Casimir bounds for Mn₁₂Cu₄ as a 16-site fragment of the simple cubic lattice

Sites 1, 2, 3, 4, 7, 8, 9, 10, 13, 14, 15, 16 are Mn²⁺ (s = 5/2); sites 5, 6, 11, 12 are Cu²⁺ (s = 1/2). H = Σ J Sᵢ·Sⱼ over 26 bonds (model values, cm⁻¹):
J = 30 on 1–5, 2–6, 3–5, 4–6, 5–7, 6–8, 9–11, 10–12, 11–13, 11–15, 12–14, 12–16
J = 10 on 5–6, 5–11, 6–12, 11–12
J = 6 on 1–2, 3–4, 3–9, 4–10, 7–8, 7–13, 8–14, 9–10, 13–14, 15–16
Bound E₀, the lowest of its 3.5×10¹⁰ energies, by splitting H into solvable pieces.

Bounds, including those in the coupled state's steps, are rounded outwards (lower ones down, upper ones up). Gaps, the slack and its shares come from the printed numbers.

If H is a sum of pieces, E₀ is at least the sum of their lowest eigenvalues. S(A) sums the spins on the sites A, so S(A)² = Σ s(s+1) + 2Σ Sᵢ·Sⱼ. Two such spins of sizes a and b, coupled to c (written a ⊗ b → c), have S(A)·S(B) = [c(c+1) − a(a+1) − b(b+1)]/2. Images are under the 8 symmetries generated by (1 2)(3 4)(5 6)(7 8)(9 10)(11 12)(13 14)(15 16), (3 7)(4 8)(9 13)(10 14) and (1 15)(2 16)(3 9)(4 10)(5 11)(6 12)(7 13)(8 14).

Minimizing each bond, E₀ ≥ −10×6×(5/2)×(5/2 + 1) − 12×30×(1/2)×(5/2 + 1) − 4×10×(1/2)×(1/2 + 1) = −1185. That would need S₃·S(4,5,9) = −2×8.75 − 1.75 = −19.25, below its minimum −16.25.

A star is a site with some of its neighbours. A linear program shares the couplings among stars:
  5 S₅·S(1,3,6,7,11) ≥ −5×(1/2)×(17/2 + 1) = −23.75; likewise S₆·S(2,4,5,8,12), S₁₁·S(5,9,12,13,15) and S₁₂·S(6,10,11,14,16)
  3 S₃·S(4,5,9) ≥ −3×(5/2)×(11/2 + 1) = −48.75 [8 images]
  22 S₅·S(1,3,7) ≥ −22×(1/2)×(15/2 + 1) = −93.5; likewise S₆·S(2,4,8), S₁₁·S(9,13,15) and S₁₂·S(10,14,16)
  3 S₁·S(2,5) ≥ −3×(5/2)×(3 + 1) = −30; likewise S₂·S(1,6), S₁₅·S(11,16) and S₁₆·S(12,15)
Pairs in several pieces get their full J: 2×3 = 6 on 1–2, 3–4, 3–9; 22 + 5 + 3 = 30 on 1–5, 3–5; 2×5 = 10 on 5–6, 5–11 (and pairs equivalent by symmetry). So E₀ ≥ −4×23.75 − 8×48.75 − 4×93.5 − 4×30 = −979. Bicliques such as S(1,6)·S(2,5) gain nothing.

Any state's mean energy bounds E₀ from above. A collinear state with 2, 4, 5, 8, 9, 12, 13, 15 down satisfies every bond and gives −22×37.5 − 4×2.5 = −835. In a coupled state Sᵢ acts as gᵢS(A) (projection theorem), with g = 1 at first. Joining A to B adds the energy K times the product S(A)·S(B), where K = Σ J gᵢgⱼ over the bonds between them:
  Align S(1,3,7) to 15/2: g = 1/3.
  Align S(2,4,8) to 15/2: g = 1/3.
  Align S(9,13,15) to 15/2: g = 1/3.
  Align S(10,14,16) to 15/2: g = 1/3.
  S(1,3,7) with S₅, 15/2 ⊗ 1/2 → 7: product (56 − 63.75 − 0.75)/2 = −4.25, K = 3×30×(1/3) = 30, energy −127.5; g scales by (63.75 − 4.25)/56 = 17/16 and −1/16.
  S(2,4,8) with S₆, 15/2 ⊗ 1/2 → 7: product (56 − 63.75 − 0.75)/2 = −4.25, K = 3×30×(1/3) = 30, energy −127.5; g scales by (63.75 − 4.25)/56 = 17/16 and −1/16.
  S(9,13,15) with S₁₁, 15/2 ⊗ 1/2 → 7: product (56 − 63.75 − 0.75)/2 = −4.25, K = 3×30×(1/3) = 30, energy −127.5; g scales by (63.75 − 4.25)/56 = 17/16 and −1/16.
  S(10,14,16) with S₁₂, 15/2 ⊗ 1/2 → 7: product (56 − 63.75 − 0.75)/2 = −4.25, K = 3×30×(1/3) = 30, energy −127.5; g scales by (63.75 − 4.25)/56 = 17/16 and −1/16.
  S(2,4,6,8) with S(9,11,13,15), 7 ⊗ 7 → 14: product (210 − 56 − 56)/2 = 49, K = 0, energy 0; g scales by 1/2 and 1/2.
  S(1,3,5,7) with S(10,12,14,16), 7 ⊗ 7 → 14: product (210 − 56 − 56)/2 = 49, K = 0, energy 0; g scales by 1/2 and 1/2.
  S(1,3,5,7,10,12,14,16) with S(2,4,6,8,9,11,13,15), 14 ⊗ 14 → 0: product (0 − 210 − 210)/2 = −210, K = 10×6×(17/96)×(17/96) + 4×10×(−1/32)×(−1/32) = 1475/768, energy < −403.32.
So E₀ ≤ −4×127.5 − 403.32 = −913.32, with S = 0.

method | certified E₀ | relative gap to −938.99
26 bonds | ≥ −1185.00 | 26%
+ 140 stars | ≥ −979.00 | 4.3%
+ 13 bicliques | ≥ −979.00 | 4.3%
+ mixtures of S(A)², S(B)², S(A)·S(B) on pairs, ≤ 6 connected sites, stars or bicliques (0.5 s) | ≥ −979.00 | 4.3%
SDP, ⟨O†O⟩ ≥ 0 for O linear in the spins (25 moments, <0.1 s) | ≥ −1477.23 | 57%
SDP, O quadratic (997 moments, 2 s) | ≥ −940.94 | 0.21%
collinear | ≤ −835.00 | 11%
coupled | ≤ −913.32 | 2.7%
matrix-product state (80 multiplets kept, S = 0, 4 s) | ≤ −938.99 | 0

Uncertified ⟨Sᵢ·Sⱼ⟩, averaged over images, in the matrix-product state (coupled state in brackets): −7.76 (−6.59) on 1–2, −1.39 (−1.42) on 1–5, −7.09 (−6.59) on 3–4, −1.38 (−1.42) on 3–5, −7.06 (−6.59) on 3–9, −0.23 (−0.21) on 5–6, −0.21 (−0.21) on 5–11. The last split's slack, −938.99 + 979 = 40.01, divides among its pieces by how far their means in that state (from unrounded correlations) exceed their minima:
piece | mean | minimum | share with images
3 S₃·S(4,5,9) | −46.57 | −48.75 | 44%
3 S₁·S(2,5) | −27.44 | −30 | 26%
22 S₅·S(1,3,7) | −91.24 | −93.5 | 23%
5 S₅·S(1,3,6,7,11) | −22.93 | −23.75 | 8%
Rounding makes the shares total 101%.